Free energy of a mixed-spin Heisenberg cluster of six sites

Quantum spins a, b, e, f of size 1 and c, d of size 5/2 have H = ΣJ S·S′ = a·c + b·c + b·d + c·f + d·e + d·f + 3 (b·e + c·d + e·f). With ħ and Boltzmann's constant 1, bound F = −T ln Z at T = 8.

Bounds are rounded outwards (lower ones down, upper ones up), and the gaps between them come from the printed numbers.

There are 3⁴ × 6² = 2916 states. With X = S(S + 1) = 2 and 35/4, the means mₙ of Hⁿ over them are m₁ = 0, m₂ = ΣJ²XX′/3 = (6×2×(35/4) + 2×9×2² + 9×(35/4)²)/3 = 4619/16 and, with four triangles, bcd, bde, cdf and def, m₃ = (2/3)ΣΠ(JX) − ΣJ³XX′/6 = (2/3)(2×3675/8 + 2×105) − (38211/16)/6 = 11343/32. Exact integer traces give the next ones as 139844431/768, 5028880865/6912.

Adding angular momenta, a·c ≥ −7/2, b·(c + d) ≥ −6, 3 e·(b + f) ≥ −9, 3 c·d ≥ −105/4, f·(c + d) ≥ −6 and d·e ≥ −7/2, so H ≥ −217/4. Parallel spins give the ceiling 159/4.

Z/2916 is the mean over the spectrum of φ(x) = exp(−(1/8)x), whose derivatives alternate in sign. A Gauss, Radau or Lobatto rule replaces the spectrum by a few weighted nodes with the same first K moments. It fixes none, one or both of those two ends as nodes, and the others are the roots of an orthogonal polynomial. By Hermite's remainder it overestimates Z if it has a node at −217/4, and otherwise underestimates it.
K = 2: Radau gives (149/1668) φ(−217/4) + 0.9107 φ(149/28) ≈ 78.71 + 0.47, so F ≥ −98.798.
   Radau gives 0.845518 φ(−7.26258) + 0.154482 φ(159/4) ≈ 2.096 + 0.001, so F ≤ −69.747.
K = 3: Lobatto gives 0.0394287 φ(−217/4) + 0.8545 φ(−2.431) + 0.1061 φ(159/4) ≈ 34.743 + 1.158 + 0.001, so F ≥ −92.471.
   Gauss, from the roots of 73904x² − 90744x − 21335161, gives 0.51805 φ(−16.388) + 0.4819 φ(17.62) ≈ 4.0181 + 0.0533, so F ≤ −75.055.
K = 4: Radau, from the roots of x² − 8.0177x − 252.56, gives 0.01156037 φ(−217/4) + 0.59597 φ(−12.381) + 0.3925 φ(20.40) ≈ 10.1866 + 2.8012 + 0.0306, so F ≥ −84.355.
   Radau, from the roots of x² + 9.6665x − 209.57, gives 0.38497 φ(−20.095) + 0.5699 φ(10.43) + 0.04509 φ(159/4) ≈ 4.746 + 0.155 + 0.0003, so F ≤ −76.539.
K = 5: Lobatto, from the roots of x² + 3.642x − 224.2, gives 0.0048820 φ(−217/4) + 0.45923 φ(−16.905) + 0.50112 φ(13.263) + 0.034764 φ(159/4) ≈ 4.302 + 3.800 + 0.095 + 0.0002, so F ≥ −80.655.
   Gauss, from the roots of x³ − 4.085x² − 625.7x + 824.9, gives 0.25695 φ(−23.738) + 0.5397 φ(1.311) + 0.20338 φ(26.51) ≈ 4.995 + 0.458 + 0.007, so F ≤ −77.403.
K = 6: Radau, from the roots of x³ − 12.592x² − 557.53x + 2973.2, gives 0.0018798 φ(−217/4) + 0.32981 φ(−20.897) + 0.5127 φ(4.993) + 0.1556 φ(28.50) ≈ 1.656 + 4.495 + 0.275 + 0.004, so F ≥ −78.712.
   Radau, from the roots of x³ + 12.378x² − 466.59x − 2625.2, gives 0.17633 φ(−26.317) + 0.4750 φ(−5.209) + 0.3274 φ(19.15) + 0.02129 φ(159/4) ≈ 4.731 + 0.911 + 0.030 + 0.0001, so F ≤ −77.708.

Twenty traces took 6 s. Gaps are relative to −T ln 2916 − F, which is 14.0 at the last row's midpoint, and some odd K are skipped.
K | F ≥ | F ≤ | gap
6 | −78.712 | −77.708 | 7.2%
7 | −78.102 | −77.821 | 2.0%
8 | −77.931 | −77.858 | 0.52%
9 | −77.885 | −77.868 | 0.12%
10 | −77.8745 | −77.8708 | 0.026%
12 | −77.87170 | −77.87156 | 0.0010%
14 | −77.8715959 | −77.8715923 | 2.6×10⁻⁵%
For the lower bound at K = 6, the bond-by-bond floor −237/4 gives −78.993, and the floor −38.18 from a certified diagonalization gives −78.118.

The susceptibility has χT = tr M²e^(−H/T)/Z, with M = ΣSᶻ. The same rules bound that trace, on the spectrum weighted by M², and it is divided by the opposite bound on Z. The mean of M² over all states is ΣX/3 = 17/2, that of M²H is (2/9)ΣJXX′ = 1913/24, and higher powers of H give 2545715/864, 203884729/3456. With K = 12:
T | F ≥ | F ≤ | χT ≥ | χT ≤
32 | −259.668 | −259.667 | 6.301 | 6.302
16 | −135.878 | −135.877 | 4.764 | 4.765
8 | −77.872 | −77.871 | 3.144 | 3.145
4 | −52.84 | −52.76 | 1.97 | 2.09
2 | −47.76 | −43.00 | 0.12 | 34.08